Ising model on the cation lattice of the Th₃P₄ structure type, with J₁, J₂, J₃, J₄ and h

The infinite cation lattice of the Th₃P₄ structure type has sites (1,0,−2), (−2,1,0), (2,3,0), (0,−2,1), (3,0,2), (0,2,3), repeated with periods (4,4,4), (4,−4,4) and (−4,4,4), with metric R² = x² + y² + z². Each site has a spin σ = ±1, and H = Σ J σᵢσⱼ − Σ h σᵢ, counting each pair once, with couplings labelled by symmetry class.

class | R² | example | pairs per site
1 | 14 | (−2,1,0) to (0,−2,1) | 4
2 | 20 | (−2,1,0) to (2,3,0) | 2
3 | 30 | (−2,1,0) to (3,0,2) | 4
4 | 46 | (6,1,0) to (0,−2,1) | 4

Bound the ground-state energy per site, E₀, for (J₁, J₂, J₃, J₄, h) = (4, 4, 1, 2, 10), (8, 5, 2, 1, 82), (−4, 1, −1, 2, 5) and (−5, 1, 5, 5, 18).

With spatial averages M = ⟨σ⟩ and C = ⟨σᵢσⱼ⟩, the energy per site is E = 4J₁C₁ + 2J₂C₂ + 4J₃C₃ + 4J₄C₄ − hM. An inequality that holds in every state of a small cluster can be averaged over all the cluster's symmetry images. That makes it a linear constraint on these moments in any configuration, periodic or not. Below, a, b, c, … are the values on a cluster's sites, in order, and brackets give the classes of their pairs. Each step adds a constraint that the last optimum violates, and minimizes E again. The steps were picked from a wider search, with the final certificate known.

For (4, 4, 1, 2, 10), E = −10M + 16C₁ + 8C₂ + 4C₃ + 8C₄. Term by term, E ≥ −46 at the moments (M, C₁, C₂, C₃, C₄) = (1, −1, −1, −1, −1).
On the pair a (−2,1,0), b (2,3,0) [in class 2], L₁ = ⟨(1−a)(1−b)⟩ = 1 − 2M + C₂ ≥ 0. It was −2 at the last optimum; now linear programming gives E ≥ −36 at (0, −1, −1, −1, −1).
On the equilateral triangle a (1,0,−2), b (−2,1,0), c (0,−2,1) [all pairs in class 1], ⟨(a+b+c)²⟩ = 3 + 6C₁ ≥ 1, as the sum is odd, so L₂ = 1 + 3C₁ ≥ 0. It was −2; now E ≥ −76/3 at (0, −1/3, −1, −1, −1).
On (6,1,0), (0,−2,1), (0,2,3) [bc in class 2; ab, ac in 4], (a+b+c)² ≥ 1 gives L₃ = 1 + C₂ + 2C₄ ≥ 0. It was −2; now E ≥ −58/3 at (1, −1/3, 1, −1, −1).
On (−2,1,0), (0,−2,1) [in class 1], L₄ = ⟨(1−a)(1−b)⟩ = 1 − 2M + C₁ ≥ 0. It was −4/3; now E ≥ −18 at (1/3, −1/3, −1/3, −1, −1/3).
On (1,0,−2), (2,−5,0), (3,0,2) [ac in 2; ab, bc in 3], (a+b+c)² ≥ 1 gives L₅ = 1 + C₂ + 2C₃ ≥ 0. It was −4/3; now E ≥ −46/3 at (1/3, −1/3, −1/3, −1/3, −1/3).
On the tetrahedron a (6,1,0), b (0,−2,1), c (0,2,3), d (6,−1,4) [ad, bc in 2; ab, ac, bd, cd in 4], ⟨(a+b+c+d−1)²⟩ = 5 − 8M + 4C₂ + 8C₄ ≥ 1, so L₆ = 1 − 2M + C₂ + 2C₄ ≥ 0. It was −2/3; now E ≥ −40/3 at (0, −1/3, −1, 0, 0).
On a (6,1,0), b (0,−2,1), c (3,0,2), d (0,2,3), e (6,−1,4) [ac, bc, cd, ce in 1; ae, bd in 2; ab, ad, be, de in 4], ⟨(a+b+c+d+e)²⟩ = 5 + 8C₁ + 4C₂ + 8C₄ ≥ 1, so L₇ = 1 + 2C₁ + C₂ + 2C₄ ≥ 0. It was −2/3; now E ≥ −38/3 at (1/3, −1/3, −1/3, −1/3, 0).
On a (1,0,−2), b (−2,1,0), c (2,3,0), d (0,−2,1), e (3,0,2), f (0,2,3) [ab, ac, ad, bd, bf, ce, cf, de, ef in 1; ae, bc, df in 2; af, be, cd in 3], ⟨(a+b+c+d+e+f−1)²⟩ = 7 − 12M + 18C₁ + 6C₂ + 6C₃ ≥ 1, so L₈ = 1 − 2M + 3C₁ + C₂ + C₃ ≥ 0. It was −4/3; now E ≥ −8 at (0, 0, −1, 0, 0).
The certificate is E + 8 = (1/4)L₁ + (1/4)L₅ + (5/4)L₆ + (11/4)L₇ + (7/2)L₈, in which no term is negative. From above, a search of periodic cells suggests σ = −1 only where x + y + z ≡ 1 mod 4 (6-site cell). Per cell 12 of 24, 12 of 12, 12 of 24 and 12 of 24 pairs are antiparallel, which matches the optimum, so E₀ = −8.
Relative to the ordering energy (a uniformly random configuration’s energy minus this one’s), 8, the gap went 475%, 350%, 217%, 142%, 125%, 92%, 67%, 58%, 0, and dropping one constraint reopens it to 13% (L₆), 17% (L₇) or 58% (L₈). Dropping just L₁ or L₅ costs nothing. For general couplings the multipliers are (20J₂ − 4J₁ − 20J₃ − 16J₄ − h)/8 on L₁, (4J₂ + 12J₃ − 4J₁ − h)/8 on L₅, (12J₃ + 16J₄ + 3h − 4J₁ − 12J₂)/8 on L₆, (4J₁ + 12J₂ − 12J₃ − 3h)/8 on L₇ and (4J₁ − 4J₂ + 4J₃ + h)/4 on L₈. Varying h alone, the proof holds for 20/3 ≤ h ≤ 12.

For (8, 5, 2, 1, 82), E = −82M + 32C₁ + 10C₂ + 8C₃ + 4C₄. With L₁ to L₈, E ≥ −48 at (1, 1, 1, −1, 0).
On (−2,1,0), (0,6,1), (3,0,2) [ab, ac in 3; bc in 4], (a+b+c)² ≥ 1 gives L₉ = 1 + 2C₃ + C₄ ≥ 0. It was −1; now E ≥ −269/6 at (7/12, 1/6, 1/6, −1/2, 0).
On (−2,1,0), (3,0,2) [in class 3], L₁₀ = ⟨(1−a)(1−b)⟩ = 1 − 2M + C₃ ≥ 0. It was −2/3; now E ≥ −41 at (1/2, 0, 0, 0, 0).
On the sites of L₈, ⟨(a+b+c+d+e+f−3)²⟩ = 15 − 36M + 18C₁ + 6C₂ + 6C₃ ≥ 1, so L₁₁ = 7 − 18M + 9C₁ + 3C₂ + 3C₃ ≥ 0. It was −2; now E ≥ −38 at (2/3, 1/3, 1/3, 1/3, 0).
On (6,1,0), (0,−2,1) [in class 4], L₁₂ = ⟨(1−a)(1−b)⟩ = 1 − 2M + C₄ ≥ 0. It was −1/3; now E ≥ −110/3 at (2/3, 1/3, 1/3, 1/3, 1/3).
The certificate is E + 110/3 = (7/2)L₁ + (25/2)L₄ + (3/2)L₁₀ + (13/6)L₁₁ + 4L₁₂. Take σ = −1 only where y ≡ 3 mod 4 (6-site cell). Per cell 8 of 24, 4 of 12, 8 of 24 and 8 of 24 pairs are antiparallel, which matches the optimum, so E₀ = −110/3.
Relative to the ordering energy, 110/3, the gap went 31%, 22%, 12%, 3.6%, 0, and dropping one constraint reopens it to 13% (L₁), 15% (L₄), 5.5% (L₁₀), 12% (L₁₁) or 3.6% (L₁₂). As C₄ = 1/3 − (1/2)L₁ − (3/2)L₄ − (1/2)L₁₀ + (1/6)L₁₁ + L₁₂, any configuration within ε of E₀ has 1/3 − (1/3)ε ≤ C₄ ≤ 1/3 + (1/4)ε.

For (−4, 1, −1, 2, 5), E = −5M − 16C₁ + 2C₂ − 4C₃ + 8C₄. With L₁ to L₁₂, E ≥ −26 at (0, 1, 1, 1, −1).
On (6,1,0), (0,−2,1), (3,0,2) [ac, bc in 1; ab in 4], (a+b−c)² ≥ 1 gives L₁₃ = 1 − 2C₁ + C₄ ≥ 0. It was −2; now E ≥ −15 at (1, 1, 1, 1, 1).
The certificate is E + 15 = 2L₁ + 8L₁₃ + (1 − M) + 4(1 − C₃). Take σ = +1 everywhere. Per cell 0 of 24, 0 of 12, 0 of 24 and 0 of 24 pairs are antiparallel, which matches the optimum, so E₀ = −15.
Relative to the ordering energy, 15, the gap went 73%, 0, and dropping one constraint reopens it to 23% (L₁) or 73% (L₁₃). For general couplings the multipliers are 2J₂ on L₁, 4J₄ on L₁₃, h − 4J₂ on (1 − M), −4J₁ − 8J₄ on (1 − C₁) and −4J₃ on (1 − C₃). Varying h alone, the proof holds for h ≥ 4.

For (−5, 1, 5, 5, 18), E = −18M − 20C₁ + 2C₂ + 20C₃ + 20C₄. With L₁ to L₁₃, E ≥ −178/7 at (2/7, 3/7, −1/7, −3/7, −1/7).
On the sites of L₇, ⟨(a+b−c+d+e)²⟩ = 5 − 8C₁ + 4C₂ + 8C₄ ≥ 1, so L₁₄ = 1 − 2C₁ + C₂ + 2C₄ ≥ 0. It was −2/7; now E ≥ −76/3 at (1/3, 1/3, 1/3, −1/3, −1/3).
On a (2,−3,−4), b (4,2,−3), c (−2,1,0), d (2,3,0), e (0,−2,1), f (3,0,2), add these lines, whose means follow the arrows:
  −(a + b + c + f) → −4M
  −(bd + ce + df + ef) → −4C₁
  −cd → −C₂
  2(bf + cf) + ab + de → 6C₃
  2bc + af → 3C₄
  ac − be → 0, in a further class 5, with R² = 48
Over 2⁶ states the least sum is −4, so L₁₅ = 4 − 4M − 4C₁ − C₂ + 6C₃ + 3C₄ ≥ 0. It was −2; now E ≥ −19 at (1/2, 1/2, 0, 0, 0).
On a (1,0,−2), b (4,−2,−1), c (6,1,0), d (2,3,0), e (0,−2,1), f (3,0,2), g (0,2,3), k (6,−1,4), add:
  2f − (b + c + d + g) − 2(e + k) → −6M
  −(bc + bf + cf + df + dg + fg) − 2(ab + ad + ef + fk) → −14C₁
  be + ck + eg − cd → 2C₂
  2(ac + ag + bd) + bk + de → 8C₃
  2(cg + ek) + ce + gk → 6C₄
  dk − bg → 0, in class 5
Over 2⁸ states the least sum is −8, so L₁₆ = 4 − 3M − 7C₁ + C₂ + 4C₃ + 3C₄ ≥ 0. It was −1; now E ≥ −56/3 at (1/3, 1/3, 1/3, 0, −1/3).
The certificate is E + 56/3 = (41/18)L₆ + (1/9)L₁₃ + (5/2)L₁₄ + (28/9)L₁₅ + (1/3)L₁₆. Take σ = −1 only where x + y + z ≡ 0 mod 3 (18-site cell). Per cell 24 of 72, 12 of 36, 36 of 72 and 48 of 72 pairs are antiparallel, which matches the optimum, so E₀ = −56/3.
Relative to the ordering energy, 56/3, the gap went 36%, 36%, 1.8%, 0, and dropping one constraint reopens it to 6.0% (L₆), 6.0% (L₁₄), 21% (L₁₅) or 1.8% (L₁₆). Dropping just L₁₃ costs nothing. The simpler choice of σ = −1 only where x ≡ 1 mod 2 (6-site cell) has moments (1/3, −1/3, 1, −1/3, −1/3), so the certificate's nonzero terms are L₆ = 2/3, L₁₃ = 4/3, L₁₄ = 2 and L₁₆ = 4, and it lies (41/18)·(2/3) + (1/9)·(4/3) + (5/2)·2 + (1/3)·4 = 8 above the lower bound.

The searches whose results were kept took 1 s.